Kambe's coupling scheme for a Heisenberg magnet on a graph of seven sites and twelve bonds

Site i has spin sᵢ and spin vector Sᵢ (ħ = 1). Find the lowest eigenvalue E₀, and the fields h at which the magnetization jumps when −hΣᵢ Sᵢᶻ is added, for
  (a) H = −S₁·S₃ − S₁·S₄ + 3S₁·S₇ − S₂·S₃ − S₂·S₄ + 3S₂·S₇ − S₃·S₄ + 3S₃·S₇ + 3S₄·S₇ + 6S₅·S₆ + 3S₅·S₇ + 3S₆·S₇, with all spins 1/2
  (b) H = −2S₁·S₃ − 2S₁·S₄ + 3S₁·S₇ − 2S₂·S₃ − 2S₂·S₄ + 3S₂·S₇ + 2S₃·S₄ + 3S₃·S₇ + 3S₄·S₇ + 5S₅·S₆ + 3S₅·S₇ + 3S₆·S₇, with spin 1/2 on sites 1, 2, 5, 6 and 7; 5/2 on sites 3 and 4
  (c) H = 6S₁·S₃ + 6S₁·S₄ + 3S₁·S₇ + 6S₂·S₃ + 6S₂·S₄ + 3S₂·S₇ + 2S₃·S₄ + 3S₃·S₇ + 3S₄·S₇ + 4S₅·S₆ + 3S₅·S₇ + 3S₆·S₇, with all spins 1

(a) Let A = S₁ + S₂, B = S₃ + S₄, C = A + B, D = S₅ + S₆, F = C + D, S = F + S₇. Then
  H = −S₃·S₄ − A·B + 6S₅·S₆ + 3F·S₇ = (1/2)A² − (1/2)C² + 3D² − (3/2)F² + (3/2)S² − 39/8.
These squares commute, a group of spin p has the square p(p + 1), and only the triangle rule ties their spins. For each spin of each group, keep the least sum of the terms within it, with the spins of its two parts that reach it:
  For A, spin 0 gives 0; 1 gives 1
  For B, spin 0 gives 0; 1 gives 0
  For C, spin 0 from (0, 0) gives 0; 1 from (0, 1) gives −1; 2 from (1, 1) gives 1 − 3 = −2
  For D, spin 0 gives 0; 1 gives 6
  For F, spin 0 from (0, 0) gives 0; 1 from (1, 0) gives −1 − 3 = −4; 2 from (2, 0) gives −2 − 9 = −11; 3 from (2, 1) gives −2 + 6 − 18 = −14
  For S, spin 1/2 from (1, 1/2) gives −4 + 9/8 = −23/8; 3/2 from (2, 1/2) gives −11 + 45/8 = −43/8; 5/2 from (3, 1/2) gives −14 + 105/8 = −7/8; 7/2 from (3, 1/2) gives −14 + 189/8 = 77/8

So E₀ = −43/8 − 39/8 = −41/4, at total spin 3/2. Minimizing each square separately would give −99/4, 141% too low. The slopes of the lower convex hull of the last line are the fields: the magnetization jumps to 5/2 at h = 9/2 and to 7/2 at h = 21/2.

(b) With the same groups,
  H = 2S₃·S₄ − 2A·B + 5S₅·S₆ + 3F·S₇ = A² + 2B² − C² + (5/2)D² − (3/2)F² + (3/2)S² − 179/8.
The least partial sums are
  For A, spin 0 gives 0; 1 gives 2
  For B, spin 0 gives 0; 1 gives 4; 2 gives 12; 3 gives 24; 4 gives 40; 5 gives 60
  For C, spin 0 from (0, 0) gives 0; 1 from (1, 0) gives 2 − 2 = 0; 2 from (1, 1) gives 2 + 4 − 6 = 0; 3 from (1, 2) gives 2 + 12 − 12 = 2; 4 from (1, 3) gives 2 + 24 − 20 = 6; 5 from (1, 4) gives 2 + 40 − 30 = 12; 6 from (1, 5) gives 2 + 60 − 42 = 20
  For D, spin 0 gives 0; 1 gives 5
  For F, spin 0 from (0, 0) gives 0; 1 from (1, 0) gives −3; 2 from (2, 0) gives −9; 3 from (3, 0) gives 2 − 18 = −16; 4 from (4, 0) gives 6 − 30 = −24; 5 from (4, 1) gives 6 + 5 − 45 = −34; 6 from (5, 1) gives 12 + 5 − 63 = −46; 7 from (6, 1) gives 20 + 5 − 84 = −59
  For S, spin 1/2 from (1, 1/2) gives −3 + 9/8 = −15/8; 3/2 from (2, 1/2) gives −9 + 45/8 = −27/8; 5/2 from (3, 1/2) gives −16 + 105/8 = −23/8; 7/2 from (4, 1/2) gives −24 + 189/8 = −3/8; 9/2 from (5, 1/2) gives −34 + 297/8 = 25/8; 11/2 from (6, 1/2) gives −46 + 429/8 = 61/8; 13/2 from (7, 1/2) gives −59 + 585/8 = 113/8; 15/2 from (7, 1/2) gives −59 + 765/8 = 293/8

So E₀ = −27/8 − 179/8 = −103/4, at total spin 3/2. Minimizing each square separately would give −589/4, 472% too low. The magnetization jumps to 5/2 at h = 1/2, to 7/2 at h = 5/2, to 9/2 at h = 7/2, to 11/2 at h = 9/2, to 13/2 at h = 13/2 and to 15/2 at h = 45/2.

(c) With the same groups,
  H = 2S₃·S₄ + 6A·B + 4S₅·S₆ + 3F·S₇ = −3A² − 2B² + 3C² + 2D² − (3/2)F² + (3/2)S² − 15.
The least partial sums are
  For A, spin 0 gives 0; 1 gives −6; 2 gives −18
  For B, spin 0 gives 0; 1 gives −4; 2 gives −12
  For C, spin 0 from (2, 2) gives −18 − 12 = −30; 1 from (2, 2) gives −18 − 12 + 6 = −24; 2 from (2, 2) gives −18 − 12 + 18 = −12; 3 from (2, 2) gives −18 − 12 + 36 = 6; 4 from (2, 2) gives −18 − 12 + 60 = 30
  For D, spin 0 gives 0; 1 gives 4; 2 gives 12
  For F, spin 0 from (0, 0) gives −30; 1 from (0, 1) gives −30 + 4 − 3 = −29; 2 from (1, 1) gives −24 + 4 − 9 = −29; 3 from (1, 2) gives −24 + 12 − 18 = −30; 4 from (2, 2) gives −12 + 12 − 30 = −30; 5 from (3, 2) gives 6 + 12 − 45 = −27; 6 from (4, 2) gives 30 + 12 − 63 = −21
  For S, spin 0 from (1, 1) gives −29; 1 from (0, 1) gives −30 + 3 = −27; 2 from (3, 1) gives −30 + 9 = −21; 3 from (3, 1) gives −30 + 18 = −12; 4 from (3, 1) gives −30 + 30 = 0; 5 from (4, 1) gives −30 + 45 = 15; 6 from (5, 1) gives −27 + 63 = 36; 7 from (6, 1) gives −21 + 84 = 63

So E₀ = −29 − 15 = −44, at total spin 0. Minimizing each square separately would give −108, 145% too low. The magnetization jumps to 1 at h = 2, to 2 at h = 6, to 3 at h = 9, to 4 at h = 12, to 5 at h = 15, to 6 at h = 21 and to 7 at h = 27.